Free energy of a spin-1 Heisenberg cluster of seven sites

Quantum spins a, b, c, d, e, f, g of size 1 have H = ΣJ S·S′ = a·b + a·e + c·d + f·g + 3 (b·c + b·e + c·f + d·g + e·f). With ħ and Boltzmann's constant 1, bound F = −T ln Z at T = 5.

Bounds are rounded outwards (lower ones down, upper ones up), and the gaps between them come from the printed numbers.

There are 3⁷ = 2187 states. With X = S(S + 1) = 2, the means mₙ of Hⁿ over them are m₁ = 0, m₂ = ΣJ²XX′/3 = (4×2² + 5×9×2²)/3 = 196/3 and, with one triangle, abe, m₃ = (2/3)ΣΠ(JX) − ΣJ³XX′/6 = (2/3)(24) − 556/6 = −230/3. Exact integer traces give the next ones as 110072/9, −405530/9, 30999160/9, −660056110/27.

Adding angular momenta, a·(b + e) ≥ −3, 3 c·(b + f) ≥ −9, 3 e·(b + f) ≥ −9, c·d ≥ −2, 3 d·g ≥ −6 and f·g ≥ −2, so H ≥ −31. Parallel spins give the ceiling 19.

Z/2187 is the mean over the spectrum of φ(x) = exp(−(1/5)x), whose derivatives alternate in sign. A Gauss, Radau or Lobatto rule replaces the spectrum by a few weighted nodes with the same first K moments. It fixes none, one or both of those two ends as nodes, and the others are the roots of an orthogonal polynomial. By Hermite's remainder it overestimates Z if it has a node at −31, and otherwise underestimates it.
K = 2: Radau gives (196/3079) φ(−31) + 0.9363 φ(196/93) ≈ 31.367 + 0.614, so F ≥ −55.778.
   Radau gives 0.846755 φ(−196/57) + (196/1279) φ(19) ≈ 1.6843 + 0.0034, so F ≤ −41.068.
K = 3: Lobatto gives 0.0267591 φ(−31) + 0.86788 φ(−1.351) + 0.10536 φ(19) ≈ 13.186 + 1.137 + 0.002, so F ≥ −51.762.
   Gauss, from the roots of 294x² + 345x − 19208, gives 0.46380 φ(−8.6909) + 0.5362 φ(7.517) ≈ 2.6376 + 0.1192, so F ≤ −43.521.
K = 4: Radau, from the roots of 757893x² − 2404989x − 42572738, gives 0.0091316 φ(−31) + 0.5796 φ(−6.074) + 0.4113 φ(9.248) ≈ 4.4996 + 1.9530 + 0.0647, so F ≥ −47.824.
   Radau, from the roots of 280443x² + 2348211x − 11379338, gives 0.27809 φ(−11.809) + 0.67028 φ(3.4360) + 0.051629 φ(19) ≈ 2.951 + 0.337 + 0.001, so F ≤ −44.404.
K = 5: Lobatto, from the roots of x² + 4.202x − 46.21, gives 0.0042183 φ(−31) + 0.38106 φ(−9.2161) + 0.57465 φ(5.014) + 0.040072 φ(19) ≈ 2.0786 + 2.4071 + 0.2108 + 0.0009, so F ≥ −46.187.
   Gauss, from the roots of x³ + 3.26459x² − 183.366x − 136.620, gives 0.14479 φ(−14.932) + 0.6427 φ(−0.7376) + 0.2125 φ(12.40) ≈ 2.8689 + 0.7449 + 0.0178, so F ≤ −44.899.
K = 6: Radau, from the roots of x³ − 2.2442x² − 165.89x + 172.82, gives 0.001895 φ(−31) + 0.22143 φ(−12.337) + 0.6179 φ(1.034) + 0.1588 φ(13.55) ≈ 0.934 + 2.611 + 0.502 + 0.011, so F ≥ −45.455.
   Radau, from the roots of x³ + 13.0050x² − 101.808x − 531.849, gives 0.0828620 φ(−17.1351) + 0.52301 φ(−3.8766) + 0.3676 φ(8.007) + 0.02654 φ(19) ≈ 2.5509 + 1.1356 + 0.0741 + 0.0006, so F ≤ −45.075.

Twenty traces took 3 s. Gaps are relative to −T ln 2187 − F, which is 6.71 at the last row's midpoint, and K = 11 is skipped.
K | F ≥ | F ≤ | gap
6 | −45.455 | −45.075 | 5.7%
7 | −45.243 | −45.139 | 1.5%
8 | −45.183 | −45.158 | 0.37%
9 | −45.1684 | −45.1629 | 0.082%
10 | −45.1653 | −45.1641 | 0.018%
12 | −45.164427 | −45.164394 | 0.00049%
13 | −45.1644069 | −45.1644017 | 7.7×10⁻⁵%
For the lower bound at K = 6, the bond-by-bond floor −38 gives −45.752, and the floor −24.82 from a certified diagonalization gives −45.283.

The susceptibility has χT = tr M²e^(−H/T)/Z, with M = ΣSᶻ. The same rules bound that trace, on the spectrum weighted by M², and it is divided by the opposite bound on Z. The mean of M² over all states is ΣX/3 = 14/3, that of M²H is (2/9)ΣJXX′ = 152/9, and higher powers of H give 9788/27, 26588/9, 633148/9, 19271236/27. With K = 12:
T | F ≥ | F ≤ | χT ≥ | χT ≤
20 | −155.468 | −155.467 | 3.893 | 3.894
10 | −80.267 | −80.266 | 3.253 | 3.254
5 | −45.165 | −45.164 | 2.314 | 2.315
5/2 | −31.27 | −31.24 | 1.37 | 1.41
5/4 | −27.98 | −26.69 | 0.28 | 3.79